Can H₆⁵⁺ as a piece of the body-centred cubic lattice hold together at any size?

Nuclei 1–6, each of charge 1, are fixed at (0,0,0), (1,1,1), (2,2,0), (3,1,1), (4,2,0) and (5,3,1), in units of a/√3. An electron in ℝ³, at distances r₁, …, r₆ from them, has H = −½Δ − 1/r₁ − … − 1/r₆ in atomic units. Does its ground energy E(a), plus the nuclear repulsion, ever fall below hydrogen's −0.5? If the charges are multiplied by t, below which t* does some size fall under the scaled atom's −0.5t²?

Bounds are rounded outwards (lower ones down, upper ones up), with coefficients of −1/a² rounded up and sizes after "up to" rounded down. The gap comes from the printed bounds.

The point group Ci makes the sites within {1,6}, {2,5} and {3,4} equivalent. The repulsion is u/a with u = 5/1 + 2/1.15 + 2/1.63 + 3/1.91 + 2/2.58 + 1/3.42, which with exact distances is between 10.5 and 10.6. So H₆⁵⁺ can be bound only where B = a(−0.5 − E) exceeds u.

Large a. For any vector field F, ‖∇ψ + Fψ‖² ≥ 0 shows that E is above the least value of W = potential + ½div F − ½F². Take F radial, of size Z(1 − r²/(0.5a)²), within 0.5a of each nucleus Z, and zero elsewhere. There the other charges Z′, at distances xa, attract by at most Φ/a + Gr/a², with Φ = Σ Z′/x and G = Σ Z′/(x(x − 0.5)). So W ≥ −Z²/2 − Φ/a − Gr/a² + (Z²r²/2 − 2Zr)/(0.5a)². Minimizing over r leaves −Z²/2 − Φ/a − (2 + 0.25G/Z)²/(0.5a²). Outside, W is harmonic, and it jumps up on leaving a sphere, so it is no lower. With exact distances and Φ and G rounded up, E is above the least of these:
site 1: Φ = 1/1 + 1/1.63 + 1/1.91 + 1/2.58 + 1/3.42 ≈ 2.82 and G = 1/(1×0.5) + 1/(1.63×1.13) + 1/(1.91×1.41) + 1/(2.58×2.08) + 1/(3.42×2.92) ≈ 3.2, giving −0.5 − 2.82/a − 15.7/a²;
site 2: Φ = 2/1 + 1/1.15 + 1/1.91 + 1/2.58 ≈ 3.78 and G = 2/(1×0.5) + 1/(1.15×0.655) + 1/(1.91×1.41) + 1/(2.58×2.08) ≈ 5.88, giving −0.5 − 3.78/a − 24.1/a²;
site 3: Φ = 2/1 + 1/1.15 + 1/1.63 + 1/1.91 ≈ 4.01 and G = 2/(1×0.5) + 1/(1.15×0.655) + 1/(1.63×1.13) + 1/(1.91×1.41) ≈ 6.24, giving −0.5 − 4.01/a − 25.4/a².

Small a. E rises with a (Lieb–Simon) from the united atom's −18, so B ≤ u up to a = 10.5/17.5 ≥ 0.6. Birman–Schwinger floors carry that on. They keep 3 shells of Sturmians a site, and overstate the attraction by giving all later shells the next one's strength, 1/4:
E(0.6) ≥ −6.48 covers a ≤ 10.5/5.98, so up to 1.7.
E(1.7) ≥ −3.33 covers a ≤ 10.5/2.83, so up to 3.7.
E(3.7) ≥ −2.55 covers a ≤ 10.5/2.05, so up to 5.1.
From 5.1 on, the large-a formula gives B ≤ 9.0 ≤ 10.5. So no size of this H₆⁵⁺ is bound. With 1 and 2 shells the steps only get to 1.8 and 3.4. It takes 3 steps with 3 shells (50 ms) and 3 steps with 4 shells (90 ms).

Charges times t, at size a/t, have t² times the energy and t³ times the repulsion, so t* = sup B/u. (Below it the cluster beats one atom and bare nuclei, though it may still break up in other ways.) The floors below use 9 shells, or where starred Neumann bracketing with a sphere around each nucleus. Between rows E rises, and a²E lies above its chord, being a minimum of functions linear in a. That gives a ceiling on B throughout the stretch from the row before. The last column, from Gaussians, is uncertified.
a | E ≥ | B ≤ | B ≤, throughout | B ≈
0.5 | −7.184 | 3.35 | 3.60 | 3.34
1 | −4.561 | 4.07 | 4.07 | 4.06
1.5 | −3.398 | 4.35 | 4.35 | 4.34
2 | −2.733 | 4.47 | 4.47 | 4.45
2.5 | −2.302 | 4.51 | 4.51 | 4.48
3 | −2.001 | 4.51 | 4.52 | 4.46
4 | −1.616 | 4.47 | 4.53 | 4.36
5 | −1.395 | 4.48 | 4.50 | 4.24
6 | −1.272 | 4.64 | 4.64 | 4.14
8 | −1.168 | 5.35 | 5.35 | 4.04
10 | −1.135 | 6.35 | 6.35 | 4.01
12 | −0.9983* | 5.98 | 6.35 | 4.01
Beyond 12, the large-a formula gives B ≤ 6.13. At a = 2.5 a Sturmian trial function has E ≤ −2.276, so B reaches 4.44. The ceiling 6.35 comes from 10 ≤ a ≤ 12, where B is really about 4.01, so most of the slack there is in the floors. So 4.44/10.6 ≤ t* ≤ 6.35/10.5, or t* is in [0.418, 0.605], a gap of 45% of the lower end.